Moment hierarchy for the mixed-spin (1/2, 2) Heisenberg model on the two-sublattice quartz net

Spins 1/2 (A sites) and 2 (B sites) sit on the infinite quartz net (a chiral four-coordinated net). Its 3D cell has six sites (A1 to A3, B1 to B3), and B1(0,−1,0) is B1 shifted by (0,−1,0) cells. Each cell's twelve bonds are equivalent, with J = 1: A1–B1, A1–B1(0,−1,0), A1–B3(1,0,−1), A1–B3(0,−1,−1), A2–B1, A2–B1(−1,0,0), A2–B2, A2–B2(−1,−1,0), A3–B2, A3–B2(0,−1,0), A3–B3, A3–B3(1,0,0).
H = Σ J Sᵢ·Sⱼ counts each bond once, with ħ = 1. Bound the ground-state energy per site, e.

Bounds and proved ranges are rounded outwards (lower ends down, upper ends up). Gaps and percentages come from the printed numbers.

Let c be the mean of ⟨S·S⟩ over the bonds. Then e = 2c. Squares give a first bound. Their four-spin terms cancel by S×S = iS, and an unbonded pair is given its extreme S·S.
Let S be A1's spin, and L the sum over B1, B1(0,−1,0), B3(1,0,−1), B3(0,−1,−1). For U = −9S − 0.5 L + iS×L and V = 4.5 + S·L,
  0 ≤ U†·U + V² = 81 + 34S·L + L².
On average S·L = 4c and L² ≤ 72, so 136c ≥ −153.
Multiplying by 1/68 gives e ≥ −2.2500.

Any state bounds e from above. These repeat a unit along the given cell vectors, perhaps with commuting or disjoint gates on top, so that interval arithmetic can evaluate them on the infinite lattice.
optimized unit | repeated by | e ≤
six unentangled spins | (1,0,0) (0,1,0) (0,0,1) | −2 + 10⁻⁶
six spins with 12 commuting gates exp(−iθSᶻSᶻ), one a bond, in local axes | (1,0,0) (0,1,0) (0,0,1) | −2.2098
two 9-site clusters | (2,1,0) (1,2,0) (0,0,1) | −2.1161
two 9-site clusters joined by two 3-site and five 2-site gates | (2,1,0) (1,2,0) (0,0,1) | −2.1709

The matrix ⟨P†Q⟩ over any list of operators is positive semidefinite in every state. A ground state averaged over symmetries keeps its energy, so entries can be equated under translations and 12 point operations, and many vanish or coincide by spin symmetries and time reversal. Optimizing over the remaining entries, or moments, is a semidefinite program, whose dual certificate is verified in interval arithmetic. Lists are centred on A1 and B1, with 1 included, and reach is the sum of an operator's sites' distances from the centre, in bonds. For example, with A1, B1, B1(0,−1,0) as sites 0 to 2, the matrix's real part, summed over components, includes
P \ Q | S₀ | S₁ | S₂ | iS₀×S₁ | iS₀×S₂
S₀ | 3/4 | c | c | −c | −c
S₁ | c | 6 | ⟨S₁·S₂⟩ | c | 0
S₂ | c | ⟨S₁·S₂⟩ | 6 | 0 | c
iS₀×S₁ | −c | c | 0 | 3 − (1/2)c | (1/2)⟨S₁·S₂⟩
iS₀×S₂ | −c | 0 | c | (1/2)⟨S₁·S₂⟩ | 3 − (1/2)c

rung | operators added (how many at each centre) | moments | e ≥ | relative gap to −2.2098 | seconds
1 | Sᵢ to reach 1 (5+5) | 7 | −4.2427 | 92% | <0.1
2 | Sᵢ to reach 3 (47+47) | 99 | −4.2427 | 92% | <0.1
3 | Sᵢ·Sⱼ on bonds to reach 3 (16+16) | 145 | −2.5777 | 17% | <0.1
4 | Sᵢ×Sⱼ on bonds to reach 5 (52+52) | 529 | −2.3396 | 5.9% | 0.5
5 | rank-2 SᵢSⱼ on bonds to reach 3 (16+16) | 529 | −2.3396 | 5.9% | 0.5
6 | products of spins two steps apart to reach 2 (54+54) | 1223 | −2.2278 | 0.81% | 2
7 | three-spin products to reach 2 (24+24) | 1344 | −2.2259 | 0.73% | 2
8 | Sᵢ to reach 4 (99+99); three-spin products to reach 5 (120+120) | 4200 | −2.2240 | 0.64% | 34
Rank 2 is the symmetric traceless part of the tensor product, and pairs two steps apart get all three products. Three-spin products live on connected triples, as Sᵢ(Sⱼ·Sₖ) and Sᵢ·(Sⱼ×Sₖ). The levels of a four-arm star require 4c ≥ −4.5, but rungs 1, 2, 3, 4 and 5 have −8.485, −8.485, −5.155, −4.679 and −4.679. Rung 6 has −4.456.

Starting from rung 7's −2.2259, each group of operators is either dropped or extended by one shell, and the extensions' gains were used to choose rung 8:
operators | e ≥ if dropped | next reach (how many) | moments | e ≥ if extended
Sᵢ | −2.2374 | 4 (99+99) | 1923 | −2.2256
Sᵢ·Sⱼ on bonds | −2.2284 | 5 (52+52) | 1685 | −2.2259
Sᵢ×Sⱼ on bonds | −2.2483 | 7 (136+136) | 2624 | −2.2255
rank-2 SᵢSⱼ on bonds | −2.2259 | 5 (52+52) | 1685 | −2.2259
products of spins two steps apart | −2.2317 | not run | – | –
three-spin products | −2.2278 | 3 (72+72) | 1806 | −2.2242
Dropping Sᵢ×Sⱼ on bonds costs most, 0.0224 or 139% of that rung's gap. Of the extensions that were run, that of three-spin products gains most, 0.0017 or 11% of that rung's gap. Adding Sᵢ·Sⱼ on bonds gained 1.665 at first, but only 0.0025 of that is lost by dropping them now.

Rung 8 raises the −2.2500 worked out above to −2.2240, with a separate certificate that isn't printed. So −2.2240 ≤ e ≤ −2.2098, which is 0.2098 to 0.2240 below the unentangled state's −2. Quantum Monte Carlo on 1536 sites at temperature 1/20 gives an uncertified −2.2192 ± 0.0003, 34% of the way from the lower bound to the upper. Minimizing and maximizing a mean under rung 7 and e ≤ −2.2098 bounds it too.
symmetry-averaged mean | rung 8, uncertified | proved range
S·S on A1–A2(1,0,0) (2 steps) | 0.218 | 0.188 to 0.238
S·S on A1–A1(0,1,0) (2 steps) | 0.218 | 0.188 to 0.238
S·S on A1–B1(1,0,0) (3 steps) | −0.896 | −0.995 to −0.783
S·S on A1–B2(0,−1,0) (3 steps) | −0.896 | −1.036 to −0.739 (valid, but the solve stopped short)
S·S on A1–A1(1,0,0) (4 steps) | 0.208 | ≥ 0.134